# Decoupling the two spins with squares of Cholesky vectors: 6 electrons in 5 orbitals of metaboric acid with its B–O1–H angle at 80°

Metaboric acid (BHO₂, SMILES OB=O, with its heavy atoms numbered from the left), with its B–O1–H angle set to 80°. Bond lengths in Å: O1–B 1.31; O1–H 0.95. We keep 6 electrons in 5 localized RHF/cc-pVDZ orbitals, and freeze the other 16. Filled in the mean field: 1 = σ(O1–H), 2 = σ(O1–B), 3 = sp(O1). Empty: 4 = σ*(O1–H), 5 = σ*(O1–B). The exchange integrals (pq|pq) listed below are rounded up, to keep the repulsion positive.

H = Σ h_pq E_pq + ½ Σ (pq|rs) (E_pq E_rs − δ_qr E_ps), where E_pq = a†_p↑ a_q↑ + a†_p↓ a_q↓. It is defined by these rounded integrals, in units of 5 millihartree, with h_pq = h_qp and (pq|rs) = (qp|rs) = (rs|pq). Any others are zero.
h11 = −877, h22 = −817, h33 = −810, h44 = −551, h55 = −511, h12 = −63, h13 = −58, h14 = −113, h15 = −59, h23 = −28, h24 = 38, h25 = −115, h34 = −12, h35 = 9, h45 = −4
(11|11) = 170, (11|22) = 124, (11|33) = 117, (11|44) = 138, (11|55) = 106, (22|22) = 160, (22|33) = 125, (22|44) = 104, (22|55) = 123, (33|33) = 173, (33|44) = 107, (33|55) = 98, (44|44) = 136, (44|55) = 88, (55|55) = 112
(12|12) = 13, (13|13) = 8, (14|14) = 30, (15|15) = 9, (23|23) = 10, (24|24) = 10, (25|25) = 24, (34|34) = 8, (35|35) = 7, (45|45) = 3
(11|13) = 4, (11|14) = 15, (11|15) = 17, (11|23) = −9, (11|24) = 4, (11|25) = 18, (11|34) = 10, (11|35) = −2, (22|12) = 15, (22|13) = −2, (22|14) = 24, (22|15) = 11, (22|23) = 7, (22|24) = −11, (22|25) = 26, (22|34) = −5, (22|35) = 5, (22|45) = −4, (33|12) = −4, (33|13) = 10, (33|14) = 28, (33|15) = 8, (33|23) = 5, (33|24) = −18, (33|25) = 29, (33|34) = 2, (33|35) = −11, (33|45) = −6, (44|12) = −7, (44|13) = 4, (44|14) = −1, (44|15) = 12, (44|23) = −4, (44|24) = 4, (44|25) = 15, (44|34) = 9, (44|35) = −2, (44|45) = −4, (55|12) = 13, (55|13) = −3, (55|14) = 17, (55|15) = 5, (55|24) = −4, (55|25) = 10, (55|34) = −2, (55|35) = 6, (55|45) = −2
(12|13) = −6, (12|14) = 6, (12|15) = 1, (12|23) = 1, (12|24) = 1, (12|25) = 1, (12|34) = −4, (12|35) = 4, (12|45) = 2, (13|14) = 4, (13|15) = 1, (13|23) = −3, (13|24) = −3, (13|25) = 3, (13|34) = 5, (13|35) = −4, (13|45) = −1, (14|15) = 5, (14|24) = −11, (14|25) = 11, (14|35) = −2, (14|45) = 3, (15|23) = 1, (15|25) = 9, (15|35) = −2, (15|45) = 2, (23|24) = −5, (23|25) = 5, (23|34) = −7, (23|35) = 3, (23|45) = −1, (24|25) = −7, (24|34) = 2, (24|35) = 1, (24|45) = 1, (25|34) = −1, (25|35) = −3, (34|35) = −3

Proved bounds are rounded outwards, and the gaps between them come from the printed numbers. Means, estimates and other approximate numbers below are rounded one at a time, so a list of them can miss its exact total in the last digit, and one that shows as zero may just be small. The bounds and gains that are used to compare choices come from unrounded coefficients, so a proof with rounded ones can differ from them. Choices that are combined are tuned again together, so their gains do not simply add.

The aim is to bound the lowest energy E of 6 electrons from below. Every level has a state with three electrons of each spin. One spin then has 10 states, against 100 for both together. So the plan is to pay for the repulsion between opposite spins with squares, and to solve what is left for each spin exactly.

## A trial state

H is small enough to diagonalize numerically, so we use the ground state and its energy to choose a short trial state, allowing up to seven configurations and 26 determinants in all. For an upper bound, mix these configurations, where |↑↓220⟩ means a†_1↑ a†_2↓ a†_3↑ a†_3↓ a†_4↑ a†_4↓ acting on the vacuum, and so on:
φ1 = |22200⟩
φ2 = |02220⟩
φ3 = |20202⟩
φ4 = |↑↓220⟩ − |↓↑220⟩
φ5 = |↑↑2↓↓⟩ − |↑↓2↓↑⟩ − |↓↑2↑↓⟩ + |↓↓2↑↑⟩
φ6 = |20220⟩
φ7 = |↑↓202⟩ − |↓↑202⟩
The determinant |22200⟩ has the energy −2·877 − 2·817 − 2·810 + 170 + 160 + 173 + 4·124 + 4·117 + 4·125 − 2·13 − 2·8 − 2·10 = −3103. By the Slater–Condon rules, the lower triangle of ⟨φi|H + 3103|φj⟩ is
φ1: 0
φ2: 30, 504
φ3: 24, 0, 398
φ4: 22, −112, 0, 910
φ5: −44, −40, −40, −76, 1922
φ6: 10, 13, 3, −142, 4, 462
φ7: −18, 0, −102, 6, 0, 0, 916
Take ψ = 200 φ1 − 13 φ2 − 11 φ3 − 7 φ4 + 4 φ5 − 6 φ6 + 3 φ7. Then ⟨ψ|H + 3103|ψ⟩ = −217312 and ⟨ψ|ψ⟩ = 40506, so E ≤ −3103 − 217312/40506 ≤ −3108.36.

## The repulsion between the spins

For one spin, let δn1 be the occupation of orbital 1 less its value in φ1, let T12 = a†_1 a_2 + a†_2 a_1, and so on, and let X_pq be δn_p for p = q and T_pq for p < q. Then
H = −1235 + H↑ + H↓ + C, with C = Σ (pq|rs) X_pq↑ X_rs↓.
Here H↑ has all the terms that act only on up electrons, along with the mean field of the down electrons in φ1, and likewise H↓. Eliminate δn5, since the δn add up to zero, and factorize C by Cholesky's method, each time taking the largest remaining diagonal element among the T that excite φ1. With the vectors rounded, and their weights lowered to keep the rest positive,
C = 29.7 L1↑ L1↓ + 19.7 L2↑ L2↓ + 7.9 L3↑ L3↓ + 5.5 L4↑ L4↓ + 5.2 L5↑ L5↓ + 3.4 L6↑ L6↓ + C′
L1 = T14 − 0.07 δn1 + 0.23 δn2 + 0.37 δn3 − 0.6 δn4 + 0.2 T12 + 0.13 T13 + 0.17 T15 − 0.37 T24 + 0.37 T25 − 0.07 T35 + 0.1 T45
L2 = T25 + 0.44 δn1 + 0.68 δn2 + 0.75 δn3 + 0.58 δn4 − 0.06 T12 + 0.08 T13 + 0.36 T15 + 0.25 T23 − 0.15 T24 − 0.05 T34 − 0.11 T35 − 0.06 T45
L3 = T34 + 1.56 δn1 − 0.29 δn2 + 0.6 δn3 + 1.46 δn4 − 0.51 T12 + 0.64 T13 + 0.04 T15 − 0.85 T23 + 0.23 T24 − 0.39 T35 − 0.01 T45
L4 = T15 + 1.57 δn1 + 0.02 δn2 − 0.78 δn3 + 0.98 δn4 + 0.1 T12 − 0.08 T13 − 0.01 T14 − 0.09 T23 + 0.51 T24 + 0.01 T25 + 0.01 T34 − 0.13 T35 + 0.35 T45
L5 = T35 − 0.24 δn1 + 0.01 δn2 − 2.5 δn3 − 0.52 δn4 + 0.52 T12 − 0.31 T13 + 0.01 T14 − 0.01 T15 + 0.16 T23 + 0.18 T24 − 0.01 T25 + 0.06 T45
L6 = T24 + 0.44 δn1 − 0.58 δn2 − 1.23 δn3 − 0.52 δn4 + 0.92 T12 − 0.57 T13 + 0.02 T15 − 0.75 T23 + 0.01 T35 + 0.26 T45
Exact elimination shows that the matrix of C′ is positive too, so C′ is a sum of more such terms.

## The plain squares

The square (L↑ + L↓)² shows that L↑ L↓ ≥ −½ L↑² − ½ L↓². Using this for every term cancels the repulsion within each spin too, and leaves each spin the one-electron operator
F = −978 − 170 δn1 − 107.5 δn2 − 83 δn3 + 53.5 δn4 + 65.5 δn5 − 46 T12 − 40.5 T13 + 10 T14 + 2 T15 − 24.5 T23 − 8 T24 + 10.5 T25 − 3 T34 − 7.5 T35 − 18.5 T45
Its lowest eigenvalue, rounded down and checked in exact arithmetic, gives Onsager's bound, E ≥ −1235 − 2·980.38 = −3195.76, which is about 87.40 below the upper bound. In φ1, each T_ia from a filled to an empty orbital has ⟨T_ia²⟩ = 1, so these squares have the mean Σ (ia|ia) = 30 + 9 + 10 + 24 + 8 + 7 = 88.

## Squares that nearly vanish

Let A be the anti-Hermitian partner of L, with a†_i a_a − a†_a a_i in place of each such T_ia, and no other terms. Then L + A annihilates φ1. For any w > 0 and any y,
w |L↑ + y A↑ + L↓/4w|² = ½ L↑ L↓ + w |L↑ + y A↑|² + L↓²/16w,
where |B|² = B†B, and the same square with the spins exchanged pays for the other half. The plain square has w = ¼ and y = 0. With y near 1, a larger w lowers φ1 less, but lowers the state that L excites more. Suppose that L has the weight K, and that the state excited by its first T lies Δ above φ1 in F. If nothing else mattered, the best values would be w = √(Δ² + K²)/4K and y = Δ/√(Δ² + K²), and would raise the bound by K + Δ − √(Δ² + K²).

That estimate takes each vector alone, and ignores all other states and terms. The last column is what each really adds to those above it, with every w and y tuned (computed, not proved).

| vector | K | Δ | estimated w | estimated gain | computed gain |
| --- | --- | --- | --- | --- | --- |
| L1 | 29.7 | 223.5 | 1.9 | 27.74 | 30.78 |
| L2 | 19.7 | 173 | 2.2 | 18.58 | 18.48 |
| L3 | 7.9 | 136.5 | 4.3 | 7.67 | 12.04 |
| L4 | 5.5 | 235.5 | 10.7 | 5.44 | 6.44 |
| L5 | 5.2 | 148.5 | 7.1 | 5.11 | 5.87 |
| L6 | 3.4 | 161 | 11.8 | 3.36 | 2.75 |

Treat L1, L2, L3, L4, L5 and L6, and keep the plain squares for the rest. Each spin is then left with the matrix F − Σ K (w |L + y A|² + L²/16w − ½ L²). Rounding can spoil the best w and y, so for a proof we tune them three times, with different safety margins, and keep the best rounded set.
Tuning gives (w, y) = (0.82, 0.91) for L1, (w, y) = (0.91, 0.97) for L2, (w, y) = (0.88, 1.13) for L3, (w, y) = (1.12, 1.1) for L4, (w, y) = (0.78, 1.06) for L5 and (w, y) = (0.75, 1.02) for L6. With one spin's occupations written in a row, the lowest diagonal elements of its matrix are then about
11100: −941.3, 11010: −896.1, 10110: −870.1, 01110: −829.6, 11001: −864.5, 10101: −874.0, 10011: −872.5, 00111: −810.9
Its lowest eigenvector has a weight of about 0.81 on the mean field, and its lowest eigenvalue is at least −942.2. So E ≥ −1235 − 2·942.2 = −3119.4.

The lower bound is at most 11.04 below the upper bound. Evaluating each nonnegative part in ψ shows where that slack lies.

| part | slack |
| --- | --- |
| the squares for L1 | 1.47 |
| the squares for L2 | 1.43 |
| the squares for L3 | 1.82 |
| the squares for L4 | 0.90 |
| the squares for L5 | 0.90 |
| the squares for L6 | 0.49 |
| the plain squares for the rest of C | 1.22 |
| each spin's matrix, above its lowest eigenvalue | 2.81 |

We also tried measuring each X in the squares from a new centre, found by a numerical search. A proof with the new centres raises the bound by only about 1.34, so keep the simpler one.

## Result

So −3119.40 ≤ E ≤ −3108.36 is proved for this Hamiltonian. The window is 11.04 wide (about 55 millihartree), against the 5.36 by which the upper bound lies below the mean-field determinant. Diagonalizing in floating point gives E ≈ −3109.50, which isn't part of the proof.

# The same method for 6 electrons in 5 orbitals of metaboric acid with its B–O1–H angle at 180°

Metaboric acid (BHO₂, SMILES OB=O, with its heavy atoms numbered from the left), with its B–O1–H angle set to 180°. Bond lengths in Å: O1–B 1.30; O1–H 0.95. We keep 6 electrons in 5 localized RHF/cc-pVDZ orbitals, and freeze the other 16. Filled in the mean field: 1 = σ(O1–H), 2 = σ(O1–B), 3 = p(O1). Empty: 4 = σ*(O1–H), 5 = σ*(O1–B). The exchange integrals (pq|pq) listed below are rounded up, to keep the repulsion positive.

H = Σ h_pq E_pq + ½ Σ (pq|rs) (E_pq E_rs − δ_qr E_ps), where E_pq = a†_p↑ a_q↑ + a†_p↓ a_q↓. It is defined by these rounded integrals, in units of 10 millihartree, with h_pq = h_qp and (pq|rs) = (qp|rs) = (rs|pq). Any others are zero.
h11 = −424, h22 = −441, h33 = −380, h44 = −266, h55 = −243, h12 = −32, h14 = −67, h15 = 11, h23 = −1, h24 = 9, h25 = −67, h45 = 9
(11|11) = 87, (11|22) = 54, (11|33) = 64, (11|44) = 71, (11|55) = 42, (22|22) = 87, (22|33) = 68, (22|44) = 46, (22|55) = 64, (33|33) = 72, (33|44) = 52, (33|55) = 51, (44|44) = 70, (44|55) = 36, (55|55) = 55
(12|12) = 2, (13|13) = 7, (14|14) = 17, (15|15) = 2, (23|23) = 10, (24|24) = 3, (25|25) = 14, (34|34) = 3, (35|35) = 3, (45|45) = 2
(11|12) = 3, (11|14) = 12, (11|15) = −6, (11|24) = 3, (11|25) = 12, (11|45) = −5, (22|12) = −1, (22|14) = 14, (22|24) = −8, (22|25) = 16, (22|45) = −6, (33|12) = 3, (33|14) = 16, (33|15) = −2, (33|24) = −2, (33|25) = 15, (33|45) = −5, (44|12) = 1, (44|14) = 1, (44|15) = −4, (44|24) = 3, (44|25) = 10, (44|45) = −4, (55|12) = −1, (55|14) = 10, (55|15) = 1, (55|24) = −5, (55|25) = 6, (55|45) = −4
(12|14) = 2, (12|24) = 1, (12|25) = 1, (13|23) = 5, (13|34) = 3, (13|35) = 1, (14|15) = −1, (14|24) = −2, (14|25) = 5, (14|45) = −3, (15|25) = −2, (15|45) = 1, (23|34) = 2, (23|35) = 2, (24|25) = −2, (24|45) = 1, (25|45) = −3, (34|35) = 1

The aim is to bound the lowest energy E of 6 electrons from below. Every level has a state with three electrons of each spin. One spin then has 10 states, against 100 for both together.

## A trial state

H is small enough to diagonalize numerically, so we use the ground state and its energy to choose a short trial state, allowing up to seven configurations and 26 determinants in all. For an upper bound, mix these configurations, where |↑↓220⟩ means a†_1↑ a†_2↓ a†_3↑ a†_3↓ a†_4↑ a†_4↓ acting on the vacuum, and so on:
φ1 = |22200⟩
φ2 = |02220⟩
φ3 = |20202⟩
φ4 = |↑↑2↓↓⟩ − |↑↓2↓↑⟩ − |↓↑2↑↓⟩ + |↓↓2↑↑⟩
φ5 = |↑↓220⟩ − |↓↑220⟩
φ6 = |↑↓202⟩ − |↓↑202⟩
φ7 = |↑22↓0⟩ − |↓22↑0⟩
The determinant |22200⟩ has the energy −2·424 − 2·441 − 2·380 + 87 + 87 + 72 + 4·54 + 4·64 + 4·68 − 2·2 − 2·7 − 2·10 = −1538. By the Slater–Condon rules, the lower triangle of ⟨φi|H + 1538|φj⟩ is
φ1: 0
φ2: 17, 225
φ3: 14, 0, 262
φ4: −20, −20, −20, 1050
φ5: 4, −56, 0, −34, 484
φ6: 4, 0, −56, −28, 4, 502
φ7: 2, −20, 0, 6, 6, 6, 244
Take ψ = 200 φ1 − 16 φ2 − 11 φ3 + 3 φ4 − 3 φ5 − 3 φ6 − 3 φ7. Then ⟨ψ|H + 1538|ψ⟩ = −103034 and ⟨ψ|ψ⟩ = 40467, so E ≤ −1538 − 103034/40467 ≤ −1540.54.

## The repulsion between the spins

For one spin, let δn1 be the occupation of orbital 1 less its value in φ1, let T12 = a†_1 a_2 + a†_2 a_1, and so on, and let X_pq be δn_p for p = q and T_pq for p < q. Then
H = −618 + H↑ + H↓ + C, with C = Σ (pq|rs) X_pq↑ X_rs↓.
Eliminate δn5, since the δn add up to zero, and factorize C by Cholesky's method, each time taking the largest remaining diagonal element among the T that excite φ1. With the vectors rounded, and their weights lowered to keep the rest positive,
C = 16.8 L1↑ L1↓ + 12.5 L2↑ L2↓ + 2.9 L3↑ L3↓ + 2.6 L4↑ L4↓ + 2.5 L5↑ L5↓ + 1.6 L6↑ L6↓ + C′
L1 = T14 + 0.12 δn1 + 0.24 δn2 + 0.35 δn3 − 0.53 δn4 + 0.12 T12 − 0.06 T15 − 0.12 T24 + 0.29 T25 − 0.18 T45
L2 = T25 + 0.43 δn1 + 0.7 δn2 + 0.58 δn3 + 0.52 δn4 + 0.03 T12 + 0.01 T14 − 0.14 T15 − 0.11 T24 − 0.17 T45
L3 = T34 + T13 + 0.67 T23 + 0.33 T35
L4 = T35 + 0.02 T13 + 0.51 T23 + 0.02 T34
L5 = T24 + 3.39 δn1 − 0.6 δn2 + 1.73 δn3 + 2.93 δn4 + 0.49 T12 + 0.01 T14 − 0.12 T15 − 0.02 T25 + 0.15 T45
L6 = T15 − 3.08 δn1 + 0.17 δn2 − 0.67 δn3 − 2.26 δn4 + 0.19 T12 + 0.02 T14 − 0.01 T24 + 0.02 T25 + 0.34 T45
Exact elimination shows that the matrix of C′ is positive too, so C′ is a sum of more such terms.

## The plain squares

The square (L↑ + L↓)² shows that L↑ L↓ ≥ −½ L↑² − ½ L↓². Using this for every term cancels the repulsion within each spin too, and leaves each spin the one-electron operator
F = −481 − 71.5 δn1 − 81 δn2 − 19.5 δn3 + 24.5 δn4 + 33 δn5 − 23.5 T12 + 8 T14 − 2 T15 − T23 − 3 T24 + 6.5 T25 − 18 T45
Its lowest eigenvalue, rounded down and checked in exact arithmetic, gives Onsager's bound, E ≥ −618 − 2·482.21 = −1582.42, which is about 41.88 below the upper bound. In φ1, each T_ia from a filled to an empty orbital has ⟨T_ia²⟩ = 1, so these squares have the mean Σ (ia|ia) = 17 + 2 + 3 + 14 + 3 + 3 = 42.

## Squares that nearly vanish

The last column is what each really adds to those above it, with every w and y tuned (computed, not proved).

| vector | K | Δ | estimated w | estimated gain | computed gain |
| --- | --- | --- | --- | --- | --- |
| L1 | 16.8 | 96 | 1.5 | 15.34 | 15.36 |
| L2 | 12.5 | 114 | 2.3 | 11.82 | 11.06 |
| L3 | 2.9 | 44 | 3.8 | 2.80 | 3.00 |
| L4 | 2.6 | 52.5 | 5.1 | 2.54 | 2.11 |
| L5 | 2.5 | 105.5 | 10.6 | 2.47 | 3.24 |
| L6 | 1.6 | 104.5 | 16.3 | 1.59 | 1.53 |

Treat L1, L2, L3, L4, L5 and L6, and keep the plain squares for the rest.
Tuning gives (w, y) = (0.72, 0.97) for L1, (w, y) = (1.04, 1) for L2, (w, y) = (0.54, 0.97) for L3, (w, y) = (0.81, 0.97) for L4, (w, y) = (1, 1.17) for L5 and (w, y) = (1.05, 1) for L6. With one spin's occupations written in a row, the lowest diagonal elements of its matrix are then about
11100: −463.6, 11010: −445.0, 10110: −413.3, 01110: −422.3, 11001: −437.2, 10101: −414.8, 01101: −409.7, 10011: −416.6
Its lowest eigenvector has a weight of about 0.99 on the mean field, and its lowest eigenvalue is at least −464.09. So E ≥ −618 − 2·464.09 = −1546.18.

The lower bound is at most 5.64 below the upper bound.

| part | slack |
| --- | --- |
| the squares for L1 | 0.99 |
| the squares for L2 | 0.58 |
| the squares for L3 | 0.79 |
| the squares for L4 | 0.41 |
| the squares for L5 | 0.54 |
| the squares for L6 | 0.23 |
| the plain squares for the rest of C | 0.80 |
| each spin's matrix, above its lowest eigenvalue | 1.29 |
| rounding of the total and of the rows above | 0.01 |

## Recentring

Each spin can now move away from the mean field without paying for the repulsion between the two spins' displacements. To make it pay, measure each X from a new centre x. Then
C = Σ (pq|rs) [(X↑ − x)_pq (X↓ − x)_rs + x_pq (X↑ + X↓ − x)_rs].
Treat the first term as before, with the same A, and give each spin its own linear term and half of the constant. The best centres are the means of the X in the lowest state, or mixture of states, that results.

In the present eigenvector, the largest means are about −0.16 for T14, 0.06 for T24 and −0.09 for T25. A numerical search leads to the centres −0.01 for δn1, −0.01 for δn2, −0.04 for δn3, 0.03 for δn4, 0.03 for δn5, 0.01 for T12, −0.02 for T14, 0.02 for T15, 0.03 for T24 and 0.03 for T45.
Tuning gives (w, y) = (0.87, 0.94) for L1, (w, y) = (1.1, 0.98) for L2, (w, y) = (0.6, 0.92) for L3, (w, y) = (0.89, 0.95) for L4, (w, y) = (0.99, 1.01) for L5 and (w, y) = (1.19, 1.01) for L6. With one spin's occupations written in a row, the lowest diagonal elements of its matrix are then about
11100: −463.4, 11010: −444.2, 01110: −429.5, 11001: −436.5, 10101: −415.9, 01101: −412.5, 10011: −416.7, 01011: −417.7
Its lowest eigenvector has a weight of about 0.98 on the mean field, and its lowest eigenvalue is at least −463.54. So E ≥ −618 − 2·463.54 = −1545.08.

The lower bound is at most 4.54 below the upper bound.

| part | slack |
| --- | --- |
| the squares for L1 | 0.67 |
| the squares for L2 | 0.56 |
| the squares for L3 | 0.74 |
| the squares for L4 | 0.38 |
| the squares for L5 | 0.40 |
| the squares for L6 | 0.22 |
| the plain squares for the rest of C | 0.83 |
| each spin's matrix, above its lowest eigenvalue | 0.74 |

## Result

So −1545.08 ≤ E ≤ −1540.54 is proved for this Hamiltonian. The window is 4.54 wide (about 45 millihartree), against the 2.54 by which the upper bound lies below the mean-field determinant. Diagonalizing in floating point gives E ≈ −1540.81, which isn't part of the proof.